A lower bound worked in full for HSiF⁻, (3e, 3o)

The model geometry is Cs, with these bond lengths in Å: Si–F 1.72; Si–H 1.58. Angle: H–Si–F 97°. H is the Coulomb Hamiltonian of 3 electrons in the 3 natural orbitals of a ²A″ CASSCF/cc-pVTZ solution, with 11 inner orbitals (9 a′, 2 a″) kept full.

Orbitals (Cs labels; main atomic weights):
1 (a′): σ(Si–H); H 1s 59%, Si 3p 37%
2 (a″): Si 3pπ
3 (a′): σ*(Si–H); Si 3p 43%, H 1s 38%

With E_pq = Σ_σ a†_pσ a_qσ, and leaving out the constant energy of the nuclei and inner orbitals, H = Σ h_pq E_pq + ½ Σ (pq|rs)(E_pq E_rs − δ_qr E_ps). The integrals below, rounded to whole millihartrees (mEh), define this finite model, whose lower bounds say nothing about the continuum. Those not related to them by permutation symmetry are zero.
h₁₁ = −1050, h₂₂ = −577, h₃₃ = −431, h₁₃ = −79
(11|11) = 535, (22|22) = 327, (33|33) = 542, (11|22) = 283, (11|33) = 520, (22|33) = 296
(12|12) = 12, (13|13) = 133, (23|23) = 16
(11|13) = 105, (12|23) = −11, (13|22) = −31, (13|33) = 111

Enclose its lowest doublet energy E by a trial state and a certificate short enough to check.

Energy bounds are rounded outwards (lower ones down, upper ones up), and floors on eigenvalues and the certificate's constant are rounded down. Gaps come from the printed energies.

The determinant Φ with occupations |210⟩ has E₀ = 2h₁₁ + h₂₂ + (11|11) + 2(11|22) − (12|12) = −1588. These orthogonal functions have its spin:
E₃₁²Φ/2, with coupling to Φ (13|13) = 133, lies −2h₁₁ + 2h₃₃ − (11|11) + (33|33) − 2(11|22) + 2(22|33) + (12|12) − (23|23) = 1267 above it
E₃₂E₂₁Φ, with squared norm 2 and coupling to Φ h₁₃ + (11|13) + (12|23) + (13|22) = −16
On Φ and these, H − E₀ has the lower triangle [0; 133, 1267; −16, 23, 1145]. The coefficients 1, −0.1, 0.02 give E ≤ −1588 − 14.204/1.0108 ≤ −1602.05. Full CI, which is numerically exact, gives E ≤ −1602.228, so the correlation energy E₀ − E is 14.228 mEh.

On 3 electrons, H is a sum over pairs of K = (h + h′)/2 + v, where h and h′ act on the pair's two electrons and v is their repulsion. A doublet has on average 1.5 singlet and 1.5 triplet pairs. Each costs at least K's lowest eigenvalue for its spin (the D condition). The normalized pair 11 has 2×(−1050)/2 + 535 = −515.0, and 12 has (−1050 − 577)/2 + 283 ± 12. Here are K's blocks, as rounded lower triangles, each with a floor on its eigenvalues that was proved by exact elimination.
Singlet 11, 13, 22, 33: [−515.0; 92.6, −87.5; 12.0, −15.6, −250.0; 133.0, 101.1, 16.0, 111.0] ≥ −553.7
Singlet 12, 23: [−518.5; −81.5, −192.0] ≥ −537.8
Triplet 12, 23: [−542.5; 59.5, −224.0] ≥ −553.3
Triplet 13: −353.5
So E ≥ −1.5×553.7 − 1.5×553.3 = −1660.5, a gap of 410% of the correlation energy.

Holes give the Q condition. The full shell has the Fock elements F₁₁ = −1050 + 535 + 2×283 − 12 + 2×520 − 133 = 946, F₂₂ = −577 + 327 + 2×283 − 12 + 2×296 − 16 = 880, F₃₃ = −431 + 542 + 2×520 − 133 + 2×296 − 16 = 1594 and F₁₃ = 86, and the energy tr(h + F) = 1362. Its 3 holes have −F for h and the same repulsion, and form 1.5 singlet and 1.5 triplet pairs.
Singlet 11, 13, 22, 33: [−411.0; 87.7, −617.0; 12.0, −15.6, −553.0; 133.0, 96.2, 16.0, −1052.0] ≥ −1092.0
Singlet 12, 23: [−618.0; −85.0, −925.0] ≥ −947.0
Triplet 12, 23: [−642.0; 63.0, −957.0] ≥ −969.2
Triplet 13: −883.0
So E ≥ 1362 − 1.5×1092.0 − 1.5×969.2 = −1729.8, a gap of 897%.

Subtracting squares first does better. Let γ_pq = ⟨E_pq⟩ and Γ_pq,rs = Σ_στ ⟨a†_pσ a†_qτ a_sτ a_rσ⟩ = Γ_qp,sr = Γ_rs,pq in a real state, so that ⟨H⟩ = Σ h_pq γ_pq + ½ Σ (pr|qs) Γ_pq,rs. ‖B‖² is ⟨B†B⟩ summed over any spin components, P†_pq = a†_p↑a†_q↓ + a†_q↑a†_p↓ (one term if p = q), and σ_pq = a†_p σ a_q with Pauli's matrices.
s₁ = ‖P†₁₃ + 0.72P†₁₁ + 0.08P†₃₃‖² = 2.5248 − 1.5184γ₁₁ − 1.0064γ₃₃ − 1.6γ₁₃ + 0.2592Γ₁₁,₁₁ + Γ₁₃,₁₃ + Γ₁₃,₃₁ + 0.0032Γ₃₃,₃₃ + 1.44Γ₁₁,₁₃ + 0.0576Γ₁₁,₃₃ + 0.16Γ₁₃,₃₃
s₂ = ‖P†₂₂ + 0.13P†₁₁‖² = 1.0169 − 0.0169γ₁₁ − γ₂₂ + 0.00845Γ₁₁,₁₁ + 0.5Γ₂₂,₂₂ + 0.13Γ₁₁,₂₂
s₃ = ‖σ₁₃ − 0.1σ₃₁ + 0.03σ₂₂‖² = 0.03γ₁₁ + 0.0027γ₂₂ + 3γ₃₃ − 2.02Γ₁₃,₁₃ − 1.01Γ₁₃,₃₁ − 0.0027Γ₂₂,₂₂ + 0.6Γ₁₁,₃₃ − 0.108Γ₁₂,₂₃ − 0.054Γ₁₂,₃₂

In ⟨H⟩ − 160.3s₁ − 72s₂ − 179.7s₃, these coefficients change:
constant: −2.5248×160.3 − 1.0169×72 ≥ −477.95
γ₁₁: −1050 + 1.5184×160.3 + 0.0169×72 − 0.03×179.7 ≈ −810.77
γ₂₂: −577 + 72 − 0.0027×179.7 ≈ −505.49
γ₃₃: −431 + 1.0064×160.3 − 3×179.7 ≈ −808.77
γ₁₃: −158 + 1.6×160.3 = 98.48
Γ₁₁,₁₁: 267.5 − 0.2592×160.3 − 0.00845×72 ≈ 225.34
Γ₁₃,₁₃: 520 − 160.3 + 2.02×179.7 ≈ 722.69
Γ₁₃,₃₁: 133 − 160.3 + 1.01×179.7 ≈ 154.2
Γ₂₂,₂₂: 163.5 − 0.5×72 + 0.0027×179.7 ≈ 127.99
Γ₃₃,₃₃: 271 − 0.0032×160.3 ≈ 270.49
Γ₁₁,₁₃: 210 − 1.44×160.3 ≈ −20.83
Γ₁₁,₂₂: 12 − 0.13×72 = 2.64
Γ₁₁,₃₃: 133 − 0.0576×160.3 − 0.6×179.7 ≈ 15.95
Γ₁₂,₂₃: −22 + 0.108×179.7 ≈ −2.59
Γ₁₂,₃₂: −62 + 0.054×179.7 ≈ −52.3
Γ₁₃,₃₃: 222 − 0.16×160.3 ≈ 196.35
Sharing each, unrounded, among its equal moments gives new integrals, and a new K.
Singlet 11, 13, 22, 33: [−360.09; 20.09, 67.12; 2.64, −15.56, −249.51; 15.95, 173.66, 16.00, −267.80] ≥ −363.55
Singlet 12, 23: [−363.13; −2.82, −345.13] ≥ −363.57
Triplet 12, 23: [−387.13; 0.23, −377.13] ≥ −387.14
Triplet 13: at least −241.28
So E ≥ −477.95 − 1.5×363.57 − 1.5×387.14 ≥ −1604.02, a gap of 13%, and with the short trial state −1604.02 ≤ E ≤ −1602.05.

What each square buys, with the weights optimized afresh each time:
square | E ≥ with those up to it | E ≥ with all but it
s₁ | −1626.6 | −1658.3
s₂ | −1614.1 | −1626.6
s₃ | −1604.0 | −1614.1

A semidefinite program over all squares of aa, a†a† and a†a (DQG) certifies −1602.356 (a gap of 0.90%, in 0.02 s). Adding T1 and T2′, the sums of two squares of cubic operators whose three-electron terms cancel, gives −1602.229 (exact but for rounding).